Weighted clusters for the spin-1/2 Heisenberg model in a field on the bilayer triangular lattice, J = (0.2, 1), h = 0.8

Spins 1/2 sit on the infinite bilayer triangular lattice. Its 2D cell has two sites (A1, A2), and A1(1,0) is A1 shifted by (1,0) cells. Each cell's seven bonds form two symmetry classes:
class 1, J₁ = 0.2: A1–A1(1,0), A1–A1(0,1), A1–A1(1,−1), A2–A2(1,0), A2–A2(0,1), A2–A2(1,−1) (in a layer, making separate nets)
class 2, J₂ = 1: A1–A2 (rungs, making dimers)
H = Σ J Sᵢ·Sⱼ − h Σ Sᶻᵢ counts each bond once, with h = 0.8 and ħ = 1. Bound the ground-state energy per site, e.

Bounds are rounded outwards (lower ones down, upper ones up). Unless stated otherwise, gaps and percentages come from the printed numbers.

Let c₁, c₂ be the means of ⟨S·S⟩ over each class and m that of ⟨Sᶻ⟩ over the sites. Then e = 0.6 c₁ + 0.5 c₂ − 0.8 m. Let each bond take the field (4/11)|J| from each end. One bond splits by its total Sᶻ, with levels −0.15, 0.05, −1/44, 27/220 in class 1; −0.75, 0.25, −5/44, 27/44 in class 2. Term by term, e ≥ −3 × 0.15 − (1/2) × 0.75 = −0.8250.

Any state bounds e from above. These repeat a unit along the given cell vectors, perhaps with commuting or disjoint gates on top, so that interval arithmetic can evaluate them on the infinite lattice.
optimized unit | repeated by | e ≤
six unentangled spins | (1,1) (1,−2) | −0.2842
six spins with 21 commuting gates exp(−iθSᶻSᶻ), one a bond, in local axes | (1,1) (1,−2) | −0.3817
one 16-site and one 8-site cluster | (3,0) (2,−4) | −0.3880
one 12-site cluster joined by three 4-site gates | (3,−3) (1,1) | −0.3920

For Anderson's cluster bound, spread one cell's total couplings, 1.2 for c₁, 1 for c₂ and −1.6 for m, over the matching terms in a cluster, to make an operator W. Averaged over its symmetry copies, ⟨W⟩ = 2e in the ground state, so e ≥ λ/2 for its lowest eigenvalue λ. The weights can be tuned, and other terms added with weights that cancel over equivalent places, since neither changes that average. These are six of 42 clusters tried with tuned weights, each the best trade-off of bound and simplicity in its size range, except III, picked as a weaker contrast:
I, a class-1 bond with three of its ten neighbours: A1, A1(1,0), A2, A1(0,1), A1(1,−1)
II, a class-1 triangle with four of its twelve neighbours: A1, A1(1,0), A1(0,1), A1(−1,1), A2(1,0), A2, A2(0,1)
III, A1 with its seven neighbours: A1, A2, A1(1,0), A1(−1,0), A1(0,1), A1(0,−1), A1(1,−1), A1(−1,1)
IV, a class-1 triangle with six of its twelve neighbours: A1, A1(1,0), A1(0,1), A1(1,1), A1(1,−1), A1(−1,1), A2, A2(1,0), A2(0,1)
V, a class-1 triangle with six of its twelve neighbours and three further sites: A1, A1(1,0), A1(0,1), A1(1,1), A1(1,−1), A1(−1,1), A2, A2(1,0), A2(0,1), A2(1,1), A2(1,−1), A2(−1,1)
VI, a class-2 bond with its twelve neighbours: A1, A2, A1(1,0), A1(−1,0), A1(0,1), A1(0,−1), A2(1,0), A2(−1,0), A2(0,1), A2(0,−1), A1(1,−1), A1(−1,1), A2(1,−1), A2(−1,1)

The table has certified lower bounds on e, with the number of free weights in brackets. The gap is from a row's best bound to the best trial state's energy, relative to that energy's magnitude, 0.3920.
cluster | sites | bonds by class | equal weights | tuned weights | added pair terms | added three-site terms | gap | seconds
I | 5 | 5+1 | −0.5838 | −0.4497 (5) | −0.4469 (11) | −0.4428 (21) | 13% | 0.2
II | 7 | 8+3 | −0.4771 | −0.4250 (9) | −0.4217 (25) | −0.4163 (80) | 6.2% | 0.7
III | 8 | 12+1 | −0.6153 | −0.4282 (3) | −0.4270 (5) | −0.4255 (9) | 8.5% | 1
IV | 9 | 12+3 | −0.5404 | −0.4169 (4) | −0.4148 (10) | −0.4080 (39) | 4.1% | 2
V | 12 | 18+6 | −0.4145 | −0.4100 (3) | −0.4087 (9) | −0.4052 (37) | 3.4% | 9
VI | 14 | 24+7 | −0.4133 | −0.4061 (3) | −0.4041 (9) | not run | 3.1% | 6
On VI, tuned weights close 34% of the gap from −0.4133 and added pair terms 9.4%. The 7 sites of II beat the 8 of III by 0.0092.

Number the sites of VI from 1 to 14. Each row's terms share its weight evenly.
for | terms | equal weight | mean in a ground state of that W | tuned weight
c₁ | 1–3, 1–4, 1–5, 1–6, 1–11, 1–12, 2–7, 2–8, 2–9, 2–10, 2–13, 2–14 | 0.6 | −0.070 | 0.87
c₁ | 3–5, 3–11, 4–6, 4–12, 5–12, 6–11, 7–9, 7–13, 8–10, 8–14, 9–14, 10–13 | 0.6 | −0.184 | 0.33
c₂ | 1–2 | 1/7 | −0.687 | 0.44
c₂ | 3–7, 4–8, 5–9, 6–10, 11–13, 12–14 | 6/7 | −0.538 | 0.56
m | 1, 2 | −8/35 | 0.001 | −0.65
m | 3, 4, 5, 6, 7, 8, 9, 10, 11, 12, 13, 14 | −48/35 | 0.083 | −0.95
Equal weights let c₂ be −0.687 on 1–2 but −0.538 on the equivalent 3–7. Tuning gives these two terms the weights 0.44 and 0.093, and both means become −0.654 in a mixture of the tuned W's lowest states. For total Sᶻ = −1, 0, 1, 2, 3, W's lowest levels are −0.6544, −0.8120, −0.8123, −0.8029, −0.7757, and no other sector goes below the least of them. With these rounded weights, interval Cholesky factorization proves W ≥ −0.8123, so e ≥ −0.4062. The table's −0.4061 comes from a separate certificate, with the weights tuned to seven decimals.

That optimum still tells apart operators that the lattice makes equivalent. Added terms equalize the sets (a), (b) and (c) in turn, each the best of up to four tried, using three of the six further free weights.
set | added terms | mean just before its turn | weight
(a) | SˣSˣ + SʸSʸ on 1–2 | −0.441 | 0.92
(a) | SˣSˣ + SʸSʸ on 3–7, 4–8, 5–9, 6–10, 11–13, 12–14 | −0.447 | −0.92
(b) | Sᶻ₁Sᶻ₇, Sᶻ₁Sᶻ₈, Sᶻ₁Sᶻ₉, Sᶻ₁Sᶻ₁₀, Sᶻ₁Sᶻ₁₃, Sᶻ₁Sᶻ₁₄, Sᶻ₂Sᶻ₃, Sᶻ₂Sᶻ₄, Sᶻ₂Sᶻ₅, Sᶻ₂Sᶻ₆, Sᶻ₂Sᶻ₁₁, Sᶻ₂Sᶻ₁₂ | 0.018 | −0.498
(b) | Sᶻ₃Sᶻ₉, Sᶻ₃Sᶻ₁₃, Sᶻ₄Sᶻ₁₀, Sᶻ₄Sᶻ₁₄, Sᶻ₅Sᶻ₇, Sᶻ₅Sᶻ₁₄, Sᶻ₆Sᶻ₈, Sᶻ₆Sᶻ₁₃, Sᶻ₇Sᶻ₁₁, Sᶻ₁₀Sᶻ₁₁, Sᶻ₈Sᶻ₁₂, Sᶻ₉Sᶻ₁₂ | 0.031 | 0.498
(c) | SˣSˣ + SʸSʸ on 1–7, 1–8, 1–9, 1–10, 1–13, 1–14, 2–3, 2–4, 2–5, 2–6, 2–11, 2–12 | 0.059 | −0.292
(c) | SˣSˣ + SʸSʸ on 3–9, 3–13, 4–10, 4–14, 5–7, 5–14, 6–8, 6–13, 7–11, 8–12, 9–12, 10–11 | 0.063 | 0.292
The six earlier weights are now 0.583, 0.617, −0.134, 1.134, −0.462, −1.138. With this rounding, W ≥ −0.8082, so e ≥ −0.4041, a gain of 0.0021. With unrounded weights, the three steps bring 41%, 39% and 20% of the gain.

So −0.4041 ≤ e ≤ −0.3920, which is 0.1078 to 0.1199 below the unentangled state's −0.2842. Diagonalizing 16 sites with periods (3,−2) (1,2) gives an uncertified −0.3926.
uncertified mean | optimum of cluster VI | best trial state | difference × coefficient in e
c₁ | −0.0939 | −0.0622 | 0.0190
c₂ | −0.6539 | −0.6468 | 0.0036
m | 0.0259 | 0.0392 | −0.0106
The last column adds up to 0.0120, which differs from cluster VI's gap of 0.0121 owing to rounding.

Retuning cluster V, without added terms, at other values of h gives these bounds, beside its uncertified means:
h | e ≥ | c₁ | c₂ | m
0.2 | −0.4061 | −0.10 | −0.70 | 0.002
0.4 | −0.4069 | −0.10 | −0.69 | 0.01
0.6 | −0.4082 | −0.10 | −0.69 | 0.01
1 | −0.4235 | −0.11 | −0.52 | 0.10
1.2 | −0.4551 | −0.07 | −0.30 | 0.22
1.6 | −0.5601 | 0.02 | −0.09 | 0.33
Used as a trial state at another h, the original ground state has energy e + (−m)(h − 0.8), which can't be below that row's bound. Since e ≤ −0.3920, h = 1 gives m ≤ (−0.4235 + 0.3920)/(−0.2) ≤ 0.158 and h = 0.2 gives m ≥ (−0.4061 + 0.3920)/0.6 ≥ −0.024.